Building the Kantorovich potential of three electrons on 8 sites of a kagome lattice

A finite lattice model has three electrons, at most one per site. Along two unit vectors at 60°, the sites are A (2,0), B (3,0), C (4,0), D (2,1), E (4,1), F (0,2), G (1,2), H (0,3):

    A B C
     D   E
  F G
   H

The softened Coulomb pair energy 120/√(r² + 2) is rounded to w = 69, 54, 49, 40, 36, 32, 31 at squared distances r² = 1, 3, 4, 7, 9, 12, 13. The mean occupations are ρ = A 0.2, B 0.25, C 0.25, D 0.25, E 0.3, F 0.6, G 0.65, H 0.5. A plan is a mixture of configurations (lists of occupied sites) with these means, and V is the least mean repulsion of any plan. No quantum state with these occupations has less.

The pair energies are
   B  C  D  E  F  G  H
A 69 49 69 40 49 54 40
B    69 69 54 40 49 36
C       54 69 32 40 31
D          49 54 69 49
E             31 40 32
F                69 69
G                   69

Given any potential u on the sites, call a configuration's repulsion minus its sum of u its net energy. If c is the lowest of the 56 net energies, averaging gives V ≥ c + Σ u_i ρ_i. Start from the Hartree potential Σ_{j≠i} w_ij ρ_j, rounded: u = A 143, B 138, C 122, D 161, E 112, F 130, G 138, H 133. The lowest is CDH, with c = 134 − 122 − 161 − 133 = −282, so V ≥ −282 + 401.65 = 119.65.

If every lowest configuration has at most k electrons in a set S, but ρ(S) > k, raising u on S by δ gains δ(ρ(S) − k), until a fuller configuration ties. Each step scans many sets for an S with a large gain. It lists the configurations that are lowest, then one that ties with them soonest and its present net energy.
1. S = FGH has ρ = 1.75 but gets 1 from CDH. BFH has 2 there, at 145 − 138 − 130 − 133 = −256, so δ = 26. Now u = (143, 138, 122, 161, 112, 156, 164, 159), c = −308, V ≥ 139.15.
2. S = EFG has ρ = 1.55 but gets at most 1 from BFH, CDH. CFG has 2 there, at 141 − 122 − 156 − 164 = −301, so δ = 7. Now u = (143, 138, 122, 161, 119, 163, 171, 159), c = −315, V ≥ 143.
3. S = AD has ρ = 0.45 but gets none from BFH, CFG. DFH has 1 there, at 172 − 161 − 163 − 159 = −311, so δ = 4. Now u = (147, 138, 122, 165, 119, 163, 171, 159), c = −315, V ≥ 144.8.
4. S = ABDEG has ρ = 1.65 but gets 1 from BFH, CFG, DFH. AGH has 2 there, at 163 − 147 − 171 − 159 = −314, so δ = 1. Now u = (148, 139, 122, 166, 120, 163, 172, 159), c = −316, V ≥ 145.45.
5. S = E has ρ = 0.3 but gets none from AGH, BFG, BFH, BGH, CFG, DFH. AEH has 1 there, at 112 − 148 − 120 − 159 = −315, so δ = 1. Now u = (148, 139, 122, 166, 121, 163, 172, 159), c = −316, V ≥ 145.75.

The lowest configurations can now be mixed into ρ, and such a plan attains the bound:
probability | configuration | repulsion | sum of u
0.25 | CFG | 32 + 40 + 69 = 141 | 457
0.2 | AGH | 54 + 40 + 69 = 163 | 479
0.2 | DEH | 49 + 49 + 32 = 130 | 446
0.15 | BFG | 40 + 49 + 69 = 158 | 474
0.1 | BFH | 40 + 36 + 69 = 145 | 461
0.05 | DEF | 49 + 54 + 31 = 134 | 450
0.05 | EFG | 31 + 40 + 69 = 140 | 456
Hence V = 0.25·141 + 0.2·163 + 0.2·130 + 0.15·158 + 0.1·145 + 0.05·134 + 0.05·140 = 145.75, which is 55.09 below the mean field, Σ_{i<j} w_ij ρ_i ρ_j = 200.84. Relative to that 55.09, the gap was 47% initially, 12% after step 1, 1.7% after step 3 and 0.54% after step 4.